The order of the levels of the Tietz potential

In the continuum in three dimensions, H = −½∇² + V(r) in atomic units, with V(r) = −60/(r(1 + r)²). A level's label starts with its number of radial nodes plus ℓ + 1. In what order do the lowest levels come, and how short a proof does each step have?

Bounds are rounded outwards (lower ones down, upper ones up), and each staircase's heights away from the curve that it bounds, sometimes with an extra margin. Gaps between levels come from the printed numbers.

At a fixed energy ε, w = √r times the radial function obeys w″ = Qw in the variable ln r, with Q = (ℓ + ½)² + 2r²(V − ε). By Sturm's theorem its zeros count the sector's levels below ε, and raising Q can only remove zeros. So a staircase above Q can prove that one level is below ε, and a staircase below Q that the next is above. The table lists consecutive levels from a validated integration, with the running number of states, not counting spin. It then gives the gap to the next level, between the middles of their intervals and relative to the lower one's binding energy, a separating ε, and the fewest steps found for the two staircases, with at most 60 each and round radii.

level | E between | states | gap | ε | steps
1s | −1685 and −1684 | 1 | 79% | −747 | 5 + 4
2s | −345.69 and −345.68 | 2 | 0.68% | – | none found
2p | −343.35 and −343.34 | 5 | 68% | −227 | 6 + 6
3s | −110.82 and −110.81 | 6 | 1.6% | – | none found
3p | −109.06 and −109.05 | 9 | 3.2% | – | none found
3d | −105.52 and −105.51 | 14 | 63% | −86 | 9 + 7
4s | −39.24 and −39.23 | 15 | 3.1% | – | none found
4p | −38.04 and −38.03 | 18 | 6.3% | – | none found
4d | −35.63 and −35.62 | 23 | – | – | –

On a step of height ±k², let a be k times its length in ln r. Then y = w′/w becomes k(y + k tanh a)/(k + y tanh a) for +k², and k(y − k tan a)/(k + y tan a) for −k². A finite first step starts w at y = k, and the last step adds a zero if it's entered with y < −k. A wall is an infinitely high step, which starts w at zero or ends the count. Each row gives the radius where a step ends, its height (proved in interval arithmetic), a, the new y and the zeros so far. The proof itself uses unrounded a and y.

For 1s < −747, Q = 0.25 + 1494r² − 120r/(1 + r)², and a staircase above Q must give at least one zero:
r | height | a | y | zeros
0.0061 | 0.26 | – | 0.5099 | 0
0.014 | −0.41 | 0.5320 | 0.09059 | 0
0.056 | −1.09 | 1.447 | −4.898 | 0
0.11 | 7.62 | 1.864 | 3.281 | 1
∞ | wall | – | – | 1

For 2s > −747, Q = 0.25 + 1494r² − 120r/(1 + r)², and a staircase below Q must give at most one zero:
r | height | a | y | zeros
0.0017 | 0.05 | – | 0.2236 | 0
0.0068 | −0.49 | 0.9704 | −0.5446 | 0
0.084 | −1.85 | 3.419 | −1.052 | 1
∞ | 2.21 | – | k ≈ 1.487 | 1

For 2p < −227, Q = 2.25 + 454r² − 120r/(1 + r)², and a staircase above Q must give at least one zero:
r | height | a | y | zeros
0.0295 | 2.26 | – | 1.503 | 0
0.055 | −0.69 | 0.5175 | 0.5076 | 0
0.13 | −2.29 | 1.302 | −2.247 | 0
0.175 | 0.95 | 0.2897 | −5.631 | 0
0.295 | 20.66 | 2.374 | 5.350 | 1
∞ | wall | – | – | 1

For 3s > −227, Q = 0.25 + 454r² − 120r/(1 + r)², and a staircase below Q must give at most two zeros:
r | height | a | y | zeros
0.00175 | 0.04 | – | 0.2000 | 0
0.0055 | −0.39 | 0.7151 | −0.2679 | 0
0.012 | −1.1 | 0.8182 | −1.908 | 0
0.044 | −3.72 | 2.506 | −0.2806 | 1
0.205 | −5.17 | 3.499 | −1.184 | 2
∞ | 2.38 | – | k ≈ 1.543 | 2

For 3d < −86, Q = 6.25 + 172r² − 120r/(1 + r)², and a staircase above Q must give at least one zero:
r | height | a | y | zeros
0.049 | 6.26 | – | 2.502 | 0
0.075 | 1.32 | 0.4891 | 1.521 | 0
0.1 | −0.57 | 0.2172 | 0.9376 | 0
0.13 | −1.94 | 0.3654 | 0.3218 | 0
0.225 | −3.03 | 0.9549 | −1.695 | 0
0.275 | −1.04 | 0.2046 | −2.911 | 0
0.35 | 4.28 | 0.4989 | −5.574 | 0
0.51 | 24.15 | 1.850 | 11.28 | 1
∞ | wall | – | – | 1

For 4s > −86, Q = 0.25 + 172r² − 120r/(1 + r)², and a staircase below Q must give at most three zeros:
r | height | a | y | zeros
0.00175 | 0.04 | – | 0.2000 | 0
0.0056 | −0.41 | 0.7448 | −0.3030 | 0
0.0125 | −1.19 | 0.8759 | −2.417 | 0
0.05 | −4.77 | 3.028 | −1.924 | 1
0.32 | −9.7 | 5.781 | −0.1608 | 3
0.41 | −4.18 | 0.5067 | −1.355 | 3
∞ | 4.41 | – | k ≈ 2.100 | 3